The equation of state of the ionic Hubbard model on a chain with four-rings and four sites per cell

Spin-½ electrons move on an infinite one-dimensional lattice with sites A, B, C and D in each cell. Each cell's bonds, with the far end's cell offset in brackets, are of three types:
  α: A–C, A–C(1)
  β: B–D, B–D(1)
  γ: C–D, C–D(1)
Coordination numbers are 2 for A and B, and 4 for C and D.

  H = −Σ_bonds t T_ij + Σ_sites [U d_i + ε n_i],

with T_ij = Σ_σ (c†_iσ c_jσ + h.c.), n_i = n_i↑ + n_i↓ and d_i = n_i↑ n_i↓. Here t = 1 and U = 10; ε = −1 on A and D; ε = 1 on B and C. Let e(n) be the ground-state energy per site at n electrons per site. What do bounds on it prove about the chemical potential, the charge gap at n = 1/4 and phase separation?

Bounds are rounded outwards (lower ones down, upper ones up), and the lines' intercepts down. Percentages come from the printed numbers.

Lower bounds come from Anderson's argument. In a symmetry-averaged state equivalent terms have equal means, so one cell of H − μ Σ n_i has the same mean as any cluster operator h with the same total coefficient for each type of term. That mean is at least the lowest level of h over all particle numbers. The coefficients are optimized on the sites A0 B0 C0 D1, and then on A0 B0 C0 D0 B1 C1 D1 D2, there with T_ij and S_i·S_j allowed on further pairs (S_i the spin at i), in 6 s a point. Sites are named by position, so B1 is site B of cell 1. Upper bounds are from matrix-product states of bond dimension up to 56. The gap between the two is given relative to the energy that the upper bound gains over uncorrelated sites, filled at random so as to minimize just the on-site terms.

At n = 1/4, with sites numbered from 1 as listed, the coefficients on four sites, at μ = −2.12, round to
  h = −2 T_13 − 2 T_24 − 2 T_34 + 10 d_1 + 10 d_2 + 10 d_3 + 10 d_4 + 1.12 n_1 + 3.12 n_2 + 3.12 n_3 + 1.12 n_4.
With 0, 1, 2, … electrons the lowest levels are about 0.00, −1.267, −1.263, 1.13, 5.08, 15.37, 27.22, 41.45, 56.96. The proved minimum gives e ≥ [−1.2671 − 2.12]/4 ≥ −0.847.

The table's other lower bounds, including all those on 8 sites, come from separate certificates that are not shown. Unless stated otherwise, what follows uses the better lower bound in each row. Each certificate holds at every density, as a line of slope μ below e(n).
n | lower bound, 4 sites | lower bound, 8 sites | upper bound | uncorrelated sites | gap | the better bound's line
1/8 | −0.424 | −0.418 | −0.398 | −0.125 | 7.3% | −0.054 − 2.916n
1/4 | −0.847 | −0.766 | −0.700 | −0.250 | 15% | −0.277 − 1.957n
1/2 | −1.376 | −1.071 | −1.000 | −0.500 | 14% | −0.817 − 0.508n
3/4 | −1.307 | −0.943 | −0.816 | −0.250 | 22% | −1.722 + 1.038n
1 | −0.850 | −0.423 | −0.354 | 0 | 19% | −5.009 + 4.586n
5/4 | 1.193 | 1.567 | 1.687 | 2.250 | 21% | −9.177 + 8.595n
3/2 | 3.624 | 3.931 | 4.000 | 4.500 | 14% | −12.026 + 10.638n
13/8 | 5.138 | 5.315 | 5.368 | 5.875 | 10% | −12.846 + 11.176n
7/4 | 6.653 | 6.741 | 6.800 | 7.250 | 13% | −13.761 + 11.715n
Exactly, e(0) = 0 and e(2) = 10.

Since e is convex, its slopes on either side of n lie between those of any chords to a lower and a higher density. The best chords give:
  n = 1/8: μ ≥ (−0.418 − 0)/0.125 ≥ −3.35 and μ ≤ (−0.700 + 0.418)/0.125 ≤ −2.25
  n = 1/4: μ ≥ (−0.766 + 0.398)/0.125 ≥ −2.95 and μ ≤ (−1.000 + 0.766)/0.25 ≤ −0.93
  n = 1/2: μ ≥ (−1.071 + 0.700)/0.25 ≥ −1.49 and μ ≤ (−0.816 + 1.071)/0.25 ≤ 1.02
  n = 3/4: μ ≥ (−0.943 + 1.000)/0.25 ≥ 0.22 and μ ≤ (−0.354 + 0.943)/0.25 ≤ 2.36
  n = 1: μ ≥ (−0.423 + 0.816)/0.25 ≥ 1.57 and μ ≤ (1.687 + 0.423)/0.25 ≤ 8.44
  n = 5/4: μ ≥ (1.567 + 0.354)/0.25 ≥ 7.68 and μ ≤ (4.000 − 1.567)/0.25 ≤ 9.74
  n = 3/2: μ ≥ (3.931 − 1.687)/0.25 ≥ 8.97 and μ ≤ (6.800 − 3.931)/0.25 ≤ 11.48
  n = 13/8: μ ≥ (5.315 − 4.000)/0.125 ≥ 10.52 and μ ≤ (6.800 − 5.315)/0.125 ≤ 11.88
  n = 7/4: μ ≥ (6.741 − 5.368)/0.125 ≥ 10.98 and μ ≤ (10 − 6.741)/0.25 ≤ 13.04
The charge gap at n = 1/4, the jump of the slope, is at most −0.93 + 2.95 = 2.02. Chords cannot show that it is positive.

If two densities coexist, e is linear between them. That rules out these pairs, and any that enclose them:
  0 and 1/4: mixed with weights 1/2 and 1/2, they have energy at least −0.383, but e(1/8) ≤ −0.398;
  1/8 and 1/2: mixed with weights 2/3 and 1/3, they have energy at least −0.636, but e(1/4) ≤ −0.700;
  1/4 and 3/4: mixed with weights 1/2 and 1/2, they have energy at least −0.855, but e(1/2) ≤ −1.000;
  1/2 and 1: mixed with weights 1/2 and 1/2, they have energy at least −0.747, but e(3/4) ≤ −0.816;
  3/4 and 5/4: mixed with weights 1/2 and 1/2, they have energy at least 0.312, but e(1) ≤ −0.354;
  1 and 3/2: mixed with weights 1/2 and 1/2, they have energy at least 1.754, but e(5/4) ≤ 1.687;
  5/4 and 13/8: mixed with weights 1/3 and 2/3, they have energy at least 4.065, but e(3/2) ≤ 4.000;
  13/8 and 2: mixed with weights 2/3 and 1/3, they have energy at least 6.876, but e(7/4) ≤ 6.800.

At a given μ the density minimizes e − μn. A line a + sn and a trial value Φ of e − μn then require a + (s − μ)n ≤ Φ.
  At μ = 0 the state with n = 1/2 reaches −1.000, so n ≥ (−1.000 + 0.277)/(−1.957) ≥ 0.36 and n ≤ (−1.000 + 1.722)/1.038 ≤ 0.70.
  At μ = 3 the state with n = 1 reaches −3.354, so n ≥ (−3.354 + 1.722)/(1.038 − 3) ≥ 0.83 and n ≤ (−3.354 + 9.177)/(8.595 − 3) ≤ 1.05.
  At μ = 6 the state with n = 1 reaches −6.354, so n ≥ (−6.354 + 5.009)/(4.586 − 6) ≥ 0.95 and n ≤ (−6.354 + 9.177)/(8.595 − 6) ≤ 1.09.
  At μ = 9 the state with n = 5/4 reaches −9.563, so n ≥ (−9.563 + 5.009)/(4.586 − 9) ≥ 1.03 and n ≤ (−9.563 + 12.026)/(10.638 − 9) ≤ 1.51.